Boundary terms in a cluster bound for the Hubbard model on a chain with four-rings and four sites per cell at n = 1/2

Spin-½ electrons move on an infinite one-dimensional lattice with sites A, B, C and D in each cell. Each cell's bonds, with the far end's cell offset in brackets, are of four types:
  α: A–D, C–D
  β: B–D
  γ: A–B(1), B–C(1)
  δ: B–B(1)
Coordination numbers are 2 for A and C, 5 for B, and 3 for D.

  H = −Σ_bonds t T_ij + Σ_sites U d_i,

with T_ij = Σ_σ (c†_iσ c_jσ + h.c.), n_i = n_i↑ + n_i↓ and d_i = n_i↑ n_i↓. Here t = 1 and U = 4. There are n = 1/2 electrons per site, or 2 per cell, and e is the ground-state energy per site.

Take the cluster A0 B0 C0 D0 B1 C1, with sites numbered 1 to 6 in that order. Sites are named by position, so B1 is site B of cell 1. Which equalities between the means of equivalent operators raise its lower bound on e most, starting from equal weights?

Bounds are rounded outwards (lower ones down, upper ones up). Gaps and percentages come from the printed numbers.

Averaging a ground state over the lattice's symmetries keeps its energy and gives equivalent terms equal means. The equivalent sites are A ~ C. So if a cluster operator h has the same total coefficient, for each type of term, as one cell of H − μ Σ n_i, then 4e − 2μ = ⟨h⟩, which is at least the lowest level λ of h over all sectors of particle number and Sᶻ. Each bound has its own best μ, and a cluster's means refer to a mixture of the lowest states of h with the right density. The cluster has the bonds α 14 34, β 24, γ 15 26, δ 25. Equal weights give
  h = −(T_14 + T_15 + T_24 + T_25 + T_26 + T_34) + (8/3)(d_1 + d_3 + d_6) + 2(d_2 + d_5) + 4 d_4 − μ[(2/3)(n_1 + n_3 + n_6) + 0.5(n_2 + n_5) + n_4],
and e ≥ −1.1623 at μ ≈ −0.41. The largest sector has 400 states. Some of the means that should agree are (uncertified)
  d_1 0.021, d_3 0.005, d_6 0.008;
  d_2 0.072, d_5 0.031;
  T_14 0.885, T_34 0.804;
  T_15 0.762, T_26 0.911;
  n_2 0.669, n_5 0.490.

Upper bounds come from trial states. Uncorrelated sites, filled at random so as to minimize just the on-site terms, have energy 0. A Hartree–Fock state (local spins up to 0.17, hardly any net spin) gives e ≤ −0.8570. Matrix-product states of bond dimension 16, 40 and 100 give e ≤ −0.8979, −0.9298 and −0.9372. A gap is the distance from a lower bound to −0.9372, relative to the energy 0.9372 gained over the uncorrelated sites.

If operators F and G are equivalent in the lattice, a multiple of F − G may be added to h, and the best one forces ⟨F⟩ = ⟨G⟩. We write X_ij = Σ_σ (c†_iσ c_jσ + h.c.) n_i,−σ and Y_ij = Σ_σ (c†_iσ c_jσ + h.c.)(n_i,−σ − n_j,−σ)². For the five types of operator whose means disagree most, among simple ones on up to three orbitals, imposing just the most violated relation gives
  T_12 − T_23, with mean 0.695: e ≥ −1.1457;
  n_3 T_12 − n_1 T_23, with mean 0.405: e ≥ −1.1533;
  n_4 T_12 − n_4 T_23, with mean 0.363: e ≥ −1.1485;
  Y_12 − Y_23, with mean 0.287: e ≥ −1.1464;
  X_21 − X_23, with mean 0.221: e ≥ −1.1480.
Each step below makes such trials and keeps the best, reoptimizing all coefficients. An arrow is a translation, and ~ another symmetry.
step | F | G | their sites | ⟨F⟩, ⟨G⟩ before | both after | lower bound | its rise as a share of the starting gap
1 | T_12 | T_23 | A0 B0 ~ B0 C0 | 0.704, 0.009 | 0.368 | −1.1457 | 7.4%
2 | n_2 | n_5 | B0 → B1 | 0.696, 0.459 | 0.591 | −1.1340 | 5.2%
3 | n_1 T_24 | n_3 T_24 | A0 B0 D0 ~ C0 B0 D0 | 0.306, 0.102 | 0.242 | −1.1263 | 3.4%
4 | n_1 T_34 | n_3 T_14 | A0 C0 D0 ~ C0 A0 D0 | 0.252, 0.198 | 0.229 | −1.1244 | 0.8%
5 | n_6 T_12 | n_1 T_56 | C1 A0 B0 ~ A0 B1 C1 | 0.303, 0.195 | 0.245 | −1.1228 | 0.7%
6 | X_14 | X_34 | A0 D0 ~ C0 D0 | 0.117, 0.081 | 0.099 | −1.1219 | 0.4%
7 | T_34 | T_14 | C0 D0 ~ A0 D0 | 0.801, 0.752 | 0.786 | −1.1214 | 0.2%
8 | T_26 | T_15 | B0 C1 ~ A0 B1 | 0.910, 0.775 | 0.856 | −1.1201 | 0.6%
9 | X_15 | X_62 | A0 B1 ~ C1 B0 | 0.125, 0.070 | 0.103 | −1.1179 | 1.0%

Steps 1, 3, 4, 5, 6 and 9 bring in operators that h did not contain. Rounded to three decimals, the final certificate, at μ = −0.553, adds to h
  0.266(T_12 − T_23) + 0.21(n_2 − n_5) + 0.119(n_1 T_24 − n_3 T_24) + 0.096(n_1 T_34 − n_3 T_14) + 0.144(n_6 T_12 − n_1 T_56) + 0.297(X_14 − X_34) + 0.168(T_34 − T_14) + 0.153(T_26 − T_15) + 0.321(X_15 − X_62).
With 0, 1, 2, … electrons the lowest levels are about 0.00, −1.88, −3.328, −3.365, −3.366, −2.96, −2.22, 0.0002, 2.65, 5.81, 9.38, 14.54, 20.42. The proved minimum gives e ≥ [−3.3656 − 0.553 × 2]/4 = −1.1179.

Optimizing the weights of H's terms imposes 8 relations and gives −1.1488. Whole families, with S_i the spin at i, P_ij = c†_i↑ c†_i↓ c_j↓ c_j↑ + h.c., S_ij = ½ c†_i σ c_j + h.c. (σ being the Pauli matrices) and R_kij = c†_k↑ c†_k↓ (c_i↓ c_j↑ + c_j↓ c_i↑) + h.c., add to that:
family | more relations | lower bound | share of that gap closed
+ n_k T_ij | 11 | −1.1161 | 15%
+ T_ij | 2 | −1.1178 | 15%
+ S_k·S_ij | 11 | −1.1184 | 14%
+ X_ij | 11 | −1.1198 | 14%
+ Y_ij | 4 | −1.1243 | 12%
+ S_i·S_j | 4 | −1.1249 | 11%
+ n_k S_i·S_j | 11 | −1.1277 | 10%
+ R_kij | 11 | −1.1287 | 9.5%
+ d_k T_ij | 11 | −1.1392 | 4.5%
+ n_i n_j | 4 | −1.1403 | 4.0%
+ P_ij | 4 | −1.1407 | 3.8%
+ n_i d_j | 11 | −1.1456 | 1.5%
+ n_k n_i n_j | 3 | −1.1468 | 0.9%
+ the families on up to two orbitals together | 44 | −1.1137 | 17%
+ the families on up to three orbitals together | 113 | −1.1126 | 17%
The first eight families' largest mismatches at the optimized weights are n_4 T_12 0.288 against n_4 T_23 −0.090; T_12 0.697 against T_23 0.040; S_3·S_24 −0.024 against S_1·S_24 −0.163; X_21 0.199 against X_23 0.016; Y_12 0.272 against Y_23 0.036; S_2·S_3 0.020 against S_1·S_2 −0.081; n_1 S_2·S_3 0.012 against n_3 S_1·S_2 −0.038; R_214 0.087 against R_234 −0.006.
The families d_i d_j and d_k S_i·S_j, with 15 relations in all, gain next to nothing alone and have no row. The last row took 9 s from a warm start, and the nine chosen relations reach 89% of its gain over their starting point.

The gap 0.1754 of the best bound splits among the terms of H by the difference of their uncertified means:
term | coefficient per site | mean in the bound | in the best trial state | part of the gap
d_i on A and C | 2 | 0.013 | 0.012 | −0.002
d_i on B | 1 | 0.055 | 0.038 | −0.017
d_i on D | 1 | 0.024 | 0.038 | 0.014
T_ij on α bonds | −0.5 | 0.737 | 0.853 | −0.058
T_ij on β bonds | −0.25 | 0.748 | 0.679 | 0.017
T_ij on γ bonds | −0.5 | 0.863 | 0.585 | 0.139
T_ij on δ bonds | −0.25 | 0.921 | 0.592 | 0.082

Result: −1.1126 ≤ e ≤ −0.9372, a gap of 19%. The lower bound comes from adding the families on up to three orbitals together, by a separate certificate that is not shown. The best mean-field energy found, −0.8570, is too high by 0.0802 to 0.2556.